Torsional levels of 2-bromophenol

Let φ be the C(also bonded to Br and C)–C–O–H dihedral angle of 2-bromophenol (SMILES Oc1ccccc1Br). In cm⁻¹, on 2π-periodic functions,

H = −F d²/dφ² + V, F = 20.7, V = 1305 − 529 cos φ − 783 cos 2φ − 11 cos 3φ + 18 cos 4φ.

V was fitted to MP2/def2-TZVP energies along a relaxed scan (rms error under 0.5 cm⁻¹ before rounding), and F to the inverse reduced moment of inertia; the rounded numbers define H. Let E₀ < E₁ < … be the levels whose states are even in φ. Bound the ground level E₀ and the spacings above it, and find what they prove about the shape of 2-bromophenol. All claims are about this model, not about experiment.

Bounds, including derived ones, the tabulated min U and any figure marked "at least", are rounded outwards (lower ones down, upper ones up). Percentages come from the printed numbers.

Between 0° and 180°, V peaks at 98° (2142.2). The well at 0° has V = 0.00 and V″ = 3472.0, so its harmonic quantum is √(2·20.7·3472.0) = 379.13 and its harmonic ground level 189.57. The well at 180° has V = 1080.00 and V″ = 2216.0, so its harmonic quantum is √(2·20.7·2216.0) = 302.89 and its harmonic ground level 1231.45.

For any S(φ), Barta's inequality with exp S gives E₀ ≥ min U, where U = V − 20.7(S″ + S′²). A cosine series S makes U a polynomial in cos φ, whose minimum is checked by Sturm's theorem.

S = 8.96 cos φ gives U ≈ 474.085 − 343.528 cos φ + 47.915 cos 2φ − 11.000 cos 3φ + 18.000 cos 4φ, with the minimum 184.957 at 14°.

S = 9.665 cos φ − 0.172 cos 2φ gives a U with the minima 185.728 at 13° and 185.964 at 86°.

S = 9.471 cos φ − 0.0703312 cos 2φ − 0.0233159 cos 3φ gives a U with the minima 185.882191 at 10° and 185.882227 at 32°.

cosines in S | best min U found | distance to the upper bound 185.883155, relative to the zero-point energy 186 | time
1 | 184.95 | 0.50% | 80 ms
2 | 185.72 | 0.088% | 100 ms
3 | 185.88219 | 0.00052% | 200 ms

Excited levels need another argument. Keep cos mφ for m ≤ M. Within the omitted waves H ≥ 20.7m², and only the first 4 of them couple back, so a finite matrix bounds every level from below. That floor passes E₂ only from m ≈ √(1227/20.7) = 7.7. The upper ends are Ritz values, and the results after this table use M = 20. Rows that would repeat the one above are left out.

M | E₀ | E₂ | time
4 | [81, 220] | [632, 1295] | 7 ms
8 | [185.76, 186.04] | [1227.113, 1227.208] | 8 ms
12 | [185.883140, 185.883193] | [1227.192099, 1227.192101] | 9 ms
16 | [185.883154, 185.883155] | [1227.192099, 1227.192100] | 10 ms

In this table Barta's bound with 3 cosines is passed at M = 12. The lowest harmonic level, 189.57, is too high by at least 3.6.

With E₁ in [896.3431, 896.3432], the spacing E₁ − E₀ is 710.45 to 710.47. The same truncation works in the other sector, where the bounds are subtracted before rounding. Among sin mφ, the lowest level is 363.79 to 363.80 above E₀. E₀ is about 1956.3 below the lowest peak, at 98°.

Which levels belong to the well at 180°? A Ritz vector's residual, over the certified distance to the neighbouring levels, bounds the error in any probability (Davis–Kahan), here by 3×10⁻⁷. The weights from 98° to 180°, with its symmetric images, are:

level | energy | weight
E₀ | [185.883154, 185.883155] | ≤ 0.001
E₁ | [896.3431, 896.3432] | ≤ 0.001
E₂ | [1227.192099, 1227.192100] | ≥ 0.999

So E₂ is the first of these levels to lie mostly in that range, and it is below the well's rim, 2142.2. That conformer of 2-bromophenol is 1041.3 to 1041.4 cm⁻¹ above the ground level. Against the well at 0°, the minima alone would say 1080.00, and the harmonic levels 1041.88.

Gaps and ratios use the printed bounds unless stated. Intermediate decimals and uncertified values are each rounded from full precision.